Exact dimer ground states of a spin-1 chain with two dimers per cell

Each cell n ∈ ℤ has spins aₙ, bₙ, cₙ and dₙ of length 1 (ħ = 1), in that order. With Tₙ = aₙ + bₙ and Uₙ = cₙ + dₙ,

H = D + λV, D = Σₙ [0.5 Tₙ² + 0.5 Uₙ²], V = Σₙ [dₙ·Tₙ − aₙ₊₁·Tₙ + aₙ₊₁·Uₙ + bₙ₊₁·Uₙ].

Singlets on these dimers have energy 0. Bracket the range −λ₋ ≤ λ ≤ λ₊ in which no state is lower.

Bounds are rounded outwards (lower ones down, upper ones up), but values after ≈ are rounded to the nearest. Percentages come from the printed bounds.

If C is a spin, or a sum of spins, outside a dimer of total spin T, and has length at most ℓ, then −r T²/2 ≤ C·T ≤ ℓ T²/2, with r = 1 for ℓ = ½ and ℓ + 1 otherwise, the triplet being the worst case. H ≥ 0 as long as each dimer's term in D pays for its terms in λV.

For λ > 0, the terms of V, grouped by dimer, obey dₙ·Tₙ − aₙ₊₁·Tₙ ≥ −(2 + 1) Tₙ²/2 and (aₙ₊₁ + bₙ₊₁)·Uₙ ≥ −3 Uₙ²/2, so λ₊ ≥ 1/3. H is also the sum of the translates of

(5/12) T₁² + (1/12) T₂² + 0.5 U₁² + λ[d₁·T₁ − a₂·T₁ + a₂·U₁ + b₂·U₁],

which on a₁…b₂ first turns negative at |λ| = 0.5833 for total spin 0, 0.4886 for 1, 0.4889 for 2 and 0.6041 for 3 (and no sooner for any other), so λ₊ ≥ 0.488.

Any state with ⟨λV⟩ < 0 wins once |λ| > ⟨D⟩/|⟨V⟩|. Trial states that gained little or nothing are left out. As a product state that repeats every cell, couple c₁ + d₂ (spin 2) with b₂ to total spin 1, pointing down, so that, for example, ⟨c₁·b₂⟩ = −3/2, ⟨cᶻ₁⟩ = −3/4 and ⟨bᶻ₂⟩ = 1/2; point a₁ up. Per cell this has ⟨D⟩ = 81/16 and ⟨V⟩ = −57/8, so λ₊ ≤ 27/38 ≈ 0.7105. The best state of a finite run, with singlets elsewhere, gives λ₊ ≤ 0.7086 on a₁…b₂ (total spin 1) and 0.6602 on a₁…d₂ (1). Matrix-product states of bond dimension χ give λ₊ ≤ 5.8708/8.9218 ≤ 0.6581 (χ = 4), 3.7792/6.1369 ≤ 0.6159 (χ = 8), 1.8842/3.2103 ≤ 0.587 (χ = 16) and 1.6237/2.7898 ≤ 0.5821 (χ = 32). Sharing each term among its copies in a cluster, equally or optimally, gives these lower bounds on λ₊:

best cluster tried of each length | equal shares | optimized | short of 0.5821 by | time
a₁…b₂ | 0.424 | 0.488 | 16% | 0.1 s
c₁…a₃ | 0.486 | 0.500 | 14% | 0.3 s
a₁…d₂ | 0.440 | 0.503 | 14% | 4 s

So 0.503 ≤ λ₊ ≤ 0.5821. The lower bound comes from the row a₁…d₂, and the upper from the state with χ = 32, by separate certificates that are not printed.

For λ < 0, the terms of −V, grouped by dimer, obey aₙ₊₁·Tₙ − dₙ·Tₙ ≥ −(2 + 1) Tₙ²/2 and −(aₙ₊₁ + bₙ₊₁)·Uₙ ≥ −2 Uₙ²/2, so λ₋ ≥ 1/3. H is also the sum of the translates of

(5/12) T₁² + (1/12) T₂² + 0.5 U₁² + λ[d₁·T₁ − a₂·T₁ + a₂·U₁ + b₂·U₁],

which on a₁…b₂ first turns negative at |λ| = 0.7120 for total spin 0, 0.4631 for 1, 0.5822 for 2 and 0.6938 for 3 (and no sooner for any other), so λ₋ ≥ 0.463.

As a product state that repeats every two cells, couple a₂ + d₂ (spin 2) with b₁ to total spin 1, pointing down, so that, for example, ⟨b₁·a₂⟩ = −3/2, ⟨aᶻ₂⟩ = −3/4 and ⟨bᶻ₁⟩ = 1/2; likewise a₃ + d₃ with b₂, pointing up; point c₂ up and c₁ down. Per cell this has ⟨D⟩ = 29/8 and ⟨V⟩ = 15/4, so λ₋ ≤ 29/30 ≈ 0.9667. Finite runs give λ₋ ≤ 0.7415 on a₁…b₂ (total spin 1) and 0.6937 on a₁…d₂ (1). Matrix-product states give λ₋ ≤ 0.9374/1.5546 ≤ 0.603 (χ = 8), 0.7601/1.3236 ≤ 0.5743 (χ = 16) and 0.7827/1.3813 ≤ 0.5667 (χ = 32). Clusters give these lower bounds on λ₋:

best cluster tried of each length | equal shares | optimized | short of 0.5667 by | time
a₁…b₂ | 0.402 | 0.463 | 18% | 0.06 s
a₁…c₂ | 0.402 | 0.463 | 18% | 0.2 s
a₁…d₂ | 0.4309 | 0.470 | 17% | 3 s

So 0.47 ≤ λ₋ ≤ 0.5667. The lower bound comes from the row a₁…d₂, and the upper from the state with χ = 32, by separate certificates that are not printed.